How low can the lattice energy of rigid-ion CaMnF₄ be, over all crystal structures?

Ions are modelled as classical hard spheres with central point charges: Ca²⁺ of radius 1 Å, Mn²⁺ of radius 0.85 Å and F⁻ of radius 1.35 Å. Two ions that don't overlap have the energy Z_i Z_j/r, with r in Å, so the unit is e²/(4πε₀ Å), about 14.4 eV. The radii only define a model, which needn't reproduce a real compound. Bound E₀, the infimum of the Ewald energy per formula unit over all periodic arrangements with the composition CaMnF₄, at any density and with any cell.

Bounds are rounded outwards (lower ones down, upper ones up), and the separate crystals' energies up. Gaps come from the printed bounds, as does the final percentage saved, which is rounded up.

Onsager spreads each charge over its ion's surface. By Newton's theorem no pair energy changes, and the total with the self-energies Z²/(2R) is a nonnegative field energy. So E₀ ≥ −(4/1 + 4/0.85 + 4/1.35)/2 ≈ −(4 + 4.7059 + 2.963)/2 ≥ −5.84. Shells of like sign may overlap, since that only lowers their repulsion. So the cations' shells can grow by δ if the anions' shrink by δ. The best δ solves 4/(1 + δ)² + 4/(0.85 + δ)² = 4/(1.35 − δ)², and δ = 0.41 gives E₀ ≥ −(4/1.41 + 4/1.26 + 4/0.94)/2 ≈ −(2.8369 + 3.1746 + 4.2553)/2 ≥ −5.134.

The contact distances are Ca–Ca 2, Ca–Mn 1.85, Ca–F 2.35, Mn–Mn 1.7, Mn–F 2.2, F–F 2.7, and the radius ratios are 0.74 and 0.63. Each structure type (or its antitype) below has its free parameters tuned within a range and is shrunk until ions touch. Only the nearest shells are listed.
type | F around Ca | F around Mn | touching, to 0.5% | volume (Å³) | E, at most
zircon (c/a = 1.05) | 4 at 2.35, 4 at 2.72 | 4 at 2.20, 8 at 4.06 | Ca–F, Mn–F | 113 | −4.011
TlAlF₄ (c/a = 1.61) | 8 at 3.39, 8 at 4.18 | 6 at 2.20, 18 at 4.90–4.92 | Mn–F, F–F | 138 | −3.644
The first is I4₁/amd (origin choice 1) with a = 7.557 and c/a = 1.047, Ca at (0, 0, 0), Mn at (0, 0, 1/2), F at (0, 0.192, 0.291). Separate crystals, CaF₂ (fluorite type, −2.144) + MnF₂ (rutile type, −2.186), give −4.330, which is lower.
The zircon type lies 1.123 above the better smearing bound. No shells overlap in it, so all of that is field energy.

More generally, replace each pair energy by a smooth h_ij(r) that is no larger beyond contact. If the matrix of Fourier transforms ĥ_ij(k) is positive semidefinite, the sum of h over all pairs and self-pairs is a sum of squares over k, so E₀ ≥ −[h_CaCa(0) + h_MnMn(0) + 4h_FF(0)]/2. A semidefinite program takes h_ij as a Gaussian-smoothed pair energy plus a polynomial in r² times a Gaussian, and interval arithmetic verifies it. Its dual is the relaxed optimum, a set of neighbour shells (uncertified, and counted only above 0.02 neighbours) that no crystal need have. Gaps are relative to the best lattice energy found.
method | F touching Ca | F touching Mn | h_CaCa(0), h_MnMn(0), h_FF(0) | lower bound | gap | seconds (per Gaussian width)
ionic radii | – | – | 4.000, 4.706, 0.741 | −5.84 | 35% | –
shifted radii | – | – | 2.837, 3.175, 1.064 | −5.134 | 19% | –
degree 3 | 10.4 | 9.98 | 2.379, 2.593, 1.086 | −4.658 | 7.6% | 0.97
degree 7 | 8.96 | 9.45 | 2.2796, 2.5013, 1.0706 | −4.532 | 4.7% | 2.5
degree 15 | 8.88 | 9.31 | 2.273, 2.492, 1.070 | −4.523 | 4.5% | 2.8
degree 23 | 8.88 | 9.3 | 2.274, 2.492, 1.070 | −4.523 | 4.5% | 4.2
So −4.523 ≤ E₀ ≤ −4.330.

nearest shells | relaxed optimum | zircon type
Ca around Ca | 3.62 at 3.73, 17.5 at 5.92 | 4 at 4.27, 8 at 6.65
Mn around Ca | 8.82 at 3.58, 3.6 at 5.76 | 2 at 3.96, 4 at 4.27
F around Ca | 8.88 at 2.35, 9.99 at 3.94 | 4 at 2.35, 4 at 2.72
Mn around Mn | 5.29 at 3.42, 17.3 at 5.60 | 4 at 4.27, 8 at 6.65
F around Mn | 9.3 at 2.20, 10.7 at 3.76 | 4 at 2.20, 8 at 4.06
F around F | 10.6 at 2.70, 16.8 at 4.20 | 1 at 2.77, 1 at 2.90
Without the hard cores between like charges, the bound falls to −4.595, and the optimum has F–F pairs at 2.50.

So forming CaMnF₄ from the separate crystals above can save at most 4.5% of their lattice energy.